A moment hierarchy for spins 5/2 on a polyhedron of 10 triangles and 12 quadrilaterals

All 19 sites have spin s = 5/2. H = Σ J Sᵢ·Sⱼ over 39 bonds:
J = 1 on the path 1–2–…–19, 1–12, 1–18, 2–4, 2–7, 2–8, 3–6, 4–18, 4–19, 5–16, 6–9, 6–10, 6–16, 8–11, 8–12, 10–13, 10–15, 10–16, 12–14, 14–17, 14–18, 16–19
It has 6.1×10¹⁴ states and 6 site symmetries. Enclose its ground-state energy E₀.

Bounds are rounded outwards (lower ones down, upper ones up). Gaps and percentages come from the printed bounds.

Luttinger–Tisza. As a matrix, J + diag(μ) ⪰ 0 for μ = 2.57 on {1}, 2.78 on {2,12,18}, 1.79 on {3,7,11,13,17,19}, 3.22 on {4,8,14}, 2.09 on {5,9,15} and 3.74 on {6,10,16}. Then H + ½Σ μSᵢ² is a sum of squares, and E₀ ≥ −½Σ μ s(s+1) = −½(2.57×8.75 + 3×2.78×8.75 + 6×1.79×8.75 + 3×3.22×8.75 + 3×2.09×8.75 + 3×3.74×8.75) ≥ −213.50. With s² instead, unentangled states have ⟨H⟩ ≥ −152.50.

Or split H into solvable pieces and their symmetry images, and add up the minima. S(A) sums the spins on the sites A:
  S₁·S(2,12,18) ≥ −(5/2)×(15/2 + 1) = −21.25
  0.5 S(2,3,4)² ≥ 0.5×(1/2)×(3/2) = 0.375; likewise S(2,7,8)², S(4,18,19)², S(8,11,12)², S(12,13,14)² and S(14,17,18)²
  0.5 S(5,6,16)² ≥ 0.5×(1/2)×(3/2) = 0.375; likewise S(6,9,10)² and S(10,15,16)²
  S₆·S(3,7) ≥ −(5/2)×(5 + 1) = −15; likewise S₁₀·S(11,13) and S₁₆·S(17,19)
  S₄·S₅ ≥ −(5/2)×(5/2 + 1) = −8.75; likewise S₈·S₉ and S₁₄·S₁₅
Subtract the squares' s(s+1) terms, 13.5×8.75 = 118.125. So E₀ ≥ −21.25 + 6×0.375 + 3×0.375 − 3×15 − 3×8.75 − 118.125 = −207.25. Luttinger–Tisza's optimum would make S₆·S(3,7) ≈ −16.9, below its minimum.

From above, couple spins of sizes a and b to c (a ⊗ b → c), step by step. In a coupled state Sᵢ acts as gᵢS(A) (projection theorem), with g = 1 at first. Joining A to B adds the energy K times the product S(A)·S(B), where K = Σ J gᵢgⱼ over the bonds between them:
  Align S(2,12,18) to 15/2: g = 1/3.
  Align S(3,7,9) to 15/2: g = 1/3.
  Align S(4,8,14) to 15/2: g = 1/3.
  Align S(5,17,19) to 15/2: g = 1/3.
  Align S(11,13,15) to 15/2: g = 1/3.
  S(3,7,9) with S₆, 15/2 ⊗ 5/2 → 5: product (30 − 63.75 − 8.75)/2 = −21.25, K = 3×1×(1/3) = 1, energy −21.25; g scales by (63.75 − 21.25)/30 = 17/12 and −5/12.
  S₁ with S(2,12,18), 5/2 ⊗ 15/2 → 5: product (30 − 8.75 − 63.75)/2 = −21.25, K = 3×1×(1/3) = 1, energy −21.25; g scales by (8.75 − 21.25)/30 = −5/12 and 17/12.
  S₁₀ with S(11,13,15), 5/2 ⊗ 15/2 → 5: product (30 − 8.75 − 63.75)/2 = −21.25, K = 3×1×(1/3) = 1, energy −21.25; g scales by (8.75 − 21.25)/30 = −5/12 and 17/12.
  S(5,17,19) with S₁₆, 15/2 ⊗ 5/2 → 5: product (30 − 63.75 − 8.75)/2 = −21.25, K = 3×1×(1/3) = 1, energy −21.25; g scales by (63.75 − 21.25)/30 = 17/12 and −5/12.
  S(3,6,7,9) with S(5,16,17,19), 5 ⊗ 5 → 10: product (110 − 30 − 30)/2 = 25, K = 1×(−5/12)×(17/36) + 1×(−5/12)×(−5/12) = −5/216, energy −125/216; g scales by 1/2 and 1/2.
  S(3,5,6,7,9,16,17,19) with S(10,11,13,15), 10 ⊗ 5 → 15: product (240 − 110 − 30)/2 = 50, K = 2×1×(−5/12)×(−5/24) + 1×(−5/12)×(17/72) + 1×(−5/24)×(17/36) = −5/216, energy −125/108; g scales by (110 + 50)/240 = 2/3 and 1/3.
  S(1,2,12,18) with S(4,8,14), 5 ⊗ 15/2 → 15/2: product (63.75 − 30 − 63.75)/2 = −15, K = 6×1×(1/3)×(17/36) = 17/18, energy −85/6; g scales by (30 − 15)/63.75 = 4/17 and 13/17.
  S(1,2,4,8,12,14,18) with S(3,5,6,7,9,10,11,13,15,16,17,19), 15/2 ⊗ 15 → 15/2: product (63.75 − 63.75 − 240)/2 = −120, K = 6×1×(1/9)×(17/108) + 9×1×(17/108)×(13/51) = 151/324, energy −1510/27.
So E₀ ≤ −4×21.25 − 125/216 − 125/108 − 85/6 − 1510/27 < −156.82, with S = 15/2.

Matrix-product states of spin 15/2 keeping 10, 30, 100 and 300 multiplets (110 s) certify E₀ ≤ −154.05, −162.22, −166.41 and −168.37. From below, minimize ⟨H⟩ over moments that obey ⟨O†O⟩ ≥ 0 for O in a growing span of operators, and two commutator conditions that any ground state meets. Quadratics are Sᵢ·Sⱼ, Sᵢ×Sⱼ and the symmetric traceless tensors SᵢᵃSⱼᵇ (also with i = j). Gaps are relative to the best trial energy, −168.37:
  the identity and the 19 spins, which is Luttinger–Tisza with the best μ (37 moments, <0.1 s): E₀ ≥ −213.00, gap 27%
  + quadratics on the 39 bonds (524 moments, 0.2 s): E₀ ≥ −177.35, gap 5.3%
  + ⟨[H, Sᵢ·Sⱼ×Sₖ]⟩ = 0 on connected sites, where it needs no new moments (524 moments, 0.2 s): no gain at this precision
  + ⟨[O†, [H, O]]⟩ ≥ 0 on bonds (554 moments, 0.7 s): no gain at this precision
So −9.335 ≤ E₀/19 ≤ −8.861. Entanglement gains at least −152.5 + 168.37 = 15.87, and the enclosure's width, 8.98, is 57% of that.

The quadratics gain 35.65 in reaching −177.35. That bound falls to −184.22 (19% of the gain lost) without Sᵢ·Sⱼ, falls to −212.95 (over 99% of the gain lost) without Sᵢ×Sⱼ and barely changes without the tensors.

Uncertified mean ⟨Sᵢ·Sⱼ⟩ in the last relaxation (trial state in brackets), for 48 of the 171 pairs:
  distance 1: −6.33 (−6.48) on 3 pairs like 1–2, −3.56 (−2.75) on 6 pairs like 2–3, −3.30 (−3.19) on 6 pairs like 2–4, −4.16 (−4.34) on 6 pairs like 3–4, −6.81 (−6.84) on 6 pairs like 3–6, −6.87 (−6.48) on 3 pairs like 4–5, −4.55 (−5.29) on 6 pairs like 5–6
  distance 2: 1.14 (1.40) on 6 pairs like 1–3
  distance 3: −1.73 (−1.04) on 3 pairs like 1–5
  distance 4: 3.52 (1.49) on 3 pairs like 2–15
The pieces' gap of 23% arises as the trial state's unrounded correlations give S₁·S(2,12,18) ≈ −19.4 against −21.25, 0.5 S(2,3,4)² ≈ 2.8 against 0.375, 0.5 S(5,6,16)² ≈ 4.2 against 0.375, S₆·S(3,7) ≈ −13.7 against −15 and S₄·S₅ ≈ −6.5 against −8.75.

With ⟨H⟩ at most the trial energy, quadratics and commutators certify that in any ground state ⟨Sᵢ·Sⱼ⟩, averaged over the 6 pairs like 2–3, is in [−6.81, 2.27], which leaves its sign open. Likewise S(S+1) ≤ 237.3, so the total spin is at most 29/2.